Three lower bounds compared for a well with exponential walls

A particle on the line has H = −d²/dx² + V with V = 2e^(−2x) − 2e^(−x) − e^x + 4e^(2x) (ħ²/2m = 1). E₀ is its lowest energy. Bound E₀ by a solvable potential, by a factorization and by Temple's inequality.

Bounds are rounded outwards (lower ones down, upper ones up). Gaps, percentages and ratios of misses come from the rounded numbers as printed.

Put y = e^(−x) > 0, so that y′ = −y and V = 2y² − 2y − 1/y + 4/y².

The Morse potential V₀ = 16y²/9 − 52y/9 has levels eₙ = −(5/3 − n)² for n < 5/3, and a continuum from 0. Since
  y²(V − V₀ − 27/4) = 2y⁴/9 + 34y³/9 − 27y²/4 − y + 4 = (y − 7/6)²(2y²/9 + 116y/27 + 144/49) + 59y²/1764 + 16y/1701 ≥ 0
min–max gives E₀ ≥ −25/9 + 27/4 = 143/36.

For real W(x), integrating ‖ψ′ + Wψ‖² by parts gives H = A†A + U, with A = d/dx + W and U = V + W′ − W². As A†A ≥ 0, E₀ ≥ inf U, and a number lies under U if the difference can be written with no negative term. With W = by + a/y, U = (2 − b²)y² − (b + 2)y − 2ab + (a − 1)/y + (4 − a²)/y², and inf U is largest near a = 2.00 and b = −1.26. For W = 2/y − 5y/4,
  W′ = 5y/4 + 2/y and W² = 25y²/16 − 5 + 4/y²
  U = 7y²/16 − 3y/4 + 5 + 1/y
  y(U − 11/2) = 7y³/16 − 3y²/4 − y/2 + 1 = (7/16)y(y − 3/2)² + (9/16)(y − 4/3)² + y/64 ≥ 0
so E₀ ≥ 11/2 = 5.5.

Let E₁ be the next level. The Morse potential V₀ = 16y²/9 − 68y/9 has levels eₙ = −(7/3 − n)² for n < 7/3, and a continuum from 0. Since
  y²(V − V₀ − 26/3) = 2y⁴/9 + 50y³/9 − 26y²/3 − y + 4 = y(y − 1)²(2y/9 + 6) + (28/9)(y − 9/8)² + 1/16 ≥ 0
min–max gives E₁ ≥ −16/9 + 26/3 = 62/9. If E₁ ≥ ρ, then (H − E₀)(H − ρ) ≥ 0, so a state of mean energy η < ρ and variance σ² gives Temple's bounds η − σ²/(ρ − η) ≤ E₀ ≤ η.

For ψ = φ = y⁴ e^(−3y), (H + 16)ψ = (−7y² + 25y − 1/y + 4/y²)φ. Averaging over the normalized φ², ⟨yⁿ⁺¹⟩/⟨yⁿ⟩ = (n + 8)/6, so ⟨1/y⁴⟩ = 54/35, ⟨1/y³⟩ = 36/35, ⟨1/y²⟩ = 6/7, ⟨1/y⟩ = 6/7, ⟨y⟩ = 4/3, ⟨y²⟩ = 2, ⟨y³⟩ = 10/3 and ⟨y⁴⟩ = 55/9. Then
  (ψ, (H + 16)ψ) = ⟨−7y² + 25y − 1/y + 4/y²⟩ = −14 + 100/3 − 6/7 + 24/7 = 460/21
  ‖(H + 16)ψ‖² = ⟨49y⁴ − 350y³ + 625y² + 14y − 106 + 200/y + 1/y² − 8/y³ + 16/y⁴⟩ = 2695/9 − 3500/3 + 1250 + 56/3 − 106 + 1200/7 + 6/7 − 288/35 + 864/35 = 152519/315
so η = −16 + 460/21 = 124/21 and σ² = 152519/315 − (460/21)² = 3211/735. Thus E₀ ≥ 124/21 − (3211/735)/(62/9 − 124/21) = 1363/930 > 1.46.

So 5.50 ≤ E₀ ≤ 5.91, a gap of 12% of the zero-point energy (3.38). Numerically (uncertified) E₀ ≈ 5.760. On the same scale the lower bounds 3.97, 5.50 and 1.46 miss it by 53%, 7.7% and 127%, and the upper by 4.4%. Here the factorization comes 1.79/0.26 ≈ 6.9 times closer than the solvable potential.